Partition function of an Ising spin glass on a small-world ring

Spins σ = ±1 on sites a to i have H = −ΣJσσ′ over 13 bonds.
J = 1: ag, ai, bc, bh, de, hi
J = −1: gh
J = 2: ab, ac, ef, fg
J = −2: cd, eg
Bound ln Z at kT = 2.

Bounds are rounded outwards (lower ones down, upper ones up), and the gaps between them come from the printed numbers.

As a trial state, keep only the tree ab, ac, ag, ai, cd, de, ef, hi. Correlations multiply along it, with t₁ = tanh(1/2) = 0.4621 and t₂ = tanh(1) = 0.7616, so the other bonds' J⟨σσ⟩ are: bc via a, t₂²; bh via ai, t₁²t₂; eg via dca, 2t₁²t₂²; fg via edca, −2t₁²t₂³; gh via ai, −t₁³. Gibbs–Bogoliubov adds (t₂² − t₁³ + t₁²t₂ + 2t₁²t₂² − 2t₁²t₂³)/T to 9 ln 2 + 4 ln cosh(1) + 4 ln cosh(1/2), so ln Z ≥ 8.805. Retuning the tree's correlations gives 8.904, with ab moving most, to 0.92.

If a random tree contains each bond with probability ρ, then H is the mean of tree models with couplings J/ρ, and convexity bounds ln Z from above. With the two trees
ab, bc, bh, cd, de, eg, fg, hi
ab, ac, ag, ai, cd, ef, fg, gh
equally likely, ln Z ≤ 9 ln 2 + (13/2) ln cosh(1) + (3/2) ln cosh(2) ≤ 11.046. Weighting all spanning trees by Π|J| makes ρ = |J| times the effective resistance: it runs from 279/637 on bc to 523/637 on cd. The unrounded values give 11.055.

Any n sites can hold Σρ ≤ n − 1, and within that limit the best ρ evens out |J|/ρ. Taking the densest part each time, and then contracting it, gives ef, eg, fg, with Σ|J| = 6 for two tree bonds; then ab, ac, bc, with Σ|J| = 5 for two tree bonds; then the rest, with Σ|J| = 8 for four tree bonds. So ln Z ≤ 9 ln 2 + 2 ln cosh(3/2) + 2 ln cosh(5/4) + 4 ln cosh(1) ≤ 10.956, whatever the signs.

Splitting Z by the relative signs of some spins merges them into one, which feels the sum of their fields. Each line bounds one branch's ln Z with its own best ρ, after any constant ΣJσσ′/T among the merged spins.
e = f: field d; 1 + 8 ln 2 + 2 ln cosh(5/4) + ln cosh(1) + 3 ln cosh(5/6) + ln cosh(1/2) ≤ 9.3102
e = −f: field d − 4g; −1 + 8 ln 2 + ln cosh(2) + 2 ln cosh(5/4) + 4 ln cosh(1) ≤ 8.8768
e = f = d: field −2c; 3/2 + 7 ln 2 + 2 ln cosh(5/4) + ln cosh(1) + 3 ln cosh(5/6) ≤ 8.997
e = f = −d: field 2c; 1/2 + 7 ln 2 + 2 ln cosh(5/4) + ln cosh(1) + 3 ln cosh(5/6) ≤ 7.997
e = −f = d: field −2c − 4g; −1/2 + 7 ln 2 + ln cosh(2) + 3 ln cosh(4/3) + 2 ln cosh(1) ≤ 8.667
e = −f = −d: field 2c − 4g; −3/2 + 7 ln 2 + ln cosh(2) + 3 ln cosh(4/3) + 2 ln cosh(1) ≤ 7.667
e = f = d = a: field 2b + g + i; 3/2 + 6 ln 2 + ln cosh(1) + 3 ln cosh(5/6) + ln cosh(1/2) ≤ 7.1524
e = f = d = −a: field −2b − 4c − g − i; 3/2 + 6 ln 2 + ln cosh(2) + ln cosh(3/2) + 3 ln cosh(5/6) ≤ 8.7790
e = f = −d = a: field 2b + 4c + g + i; 1/2 + 6 ln 2 + ln cosh(2) + ln cosh(3/2) + 3 ln cosh(5/6) ≤ 7.7790
e = f = −d = −a: field −2b − g − i; 1/2 + 6 ln 2 + ln cosh(1) + 3 ln cosh(5/6) + ln cosh(1/2) ≤ 6.1524
e = −f = d = a: field 2b − 3g + i; −1/2 + 6 ln 2 + ln cosh(3/2) + 3 ln cosh(1) + ln cosh(1/2) ≤ 5.9358
e = −f = d = −a: field −2b − 4c − 5g − i; −1/2 + 6 ln 2 + ln cosh(5/2) + ln cosh(2) + ln cosh(3/2) + 2 ln cosh(1) ≤ 8.5205
e = −f = −d = a: field 2b + 4c − 3g + i; −3/2 + 6 ln 2 + ln cosh(2) + 2 ln cosh(3/2) + 2 ln cosh(1) ≤ 6.5624
e = −f = −d = −a: field −2b − 5g − i; −3/2 + 6 ln 2 + ln cosh(5/2) + 3 ln cosh(1) + ln cosh(1/2) ≤ 5.8940
The table sums Z over these branches and those of further splits, giving each its own retuned tree for the lower bound. The spins are picked greedily for the upper bound, in an untimed search. Gaps are relative to ln Z − 9 ln 2, which by enumeration is 3.073.
spins merged | ln Z ≥ | ln Z ≤ | gap | time
ef | 9.181 | 9.810 | 20% | 0.06 s
efd | 9.197 | 9.852 | 21% | 0.1 s
efda | 9.217 | 9.747 | 17% | 0.2 s
efdah | 9.309 | 9.320 | 0.36% | 0.1 s
efdahb | 9.311 | 9.312 | 0.033% | 0.03 s

Of two rings of 3 bonds, efg is frustrated; of three rings of 4 bonds, abhg and aghi are frustrated. Enumeration gives the levels −13 (×6), −11 (×14), −9 (×16), −7 (×34), … and ln Z = 9.311. Bethe's choice ρ = 1 gives 9.682, which the bounds already show to be too high. At other temperatures, without branching, ln Z is bounded as follows.
T | tree ≥ | exact | reweighted ≤
8 | 6.41 | 6.47 | 6.60
4 | 6.93 | 7.12 | 7.61
1 | 14.72 | 15.12 | 19.79
1/2 | 27.43 | 27.83 | 38.70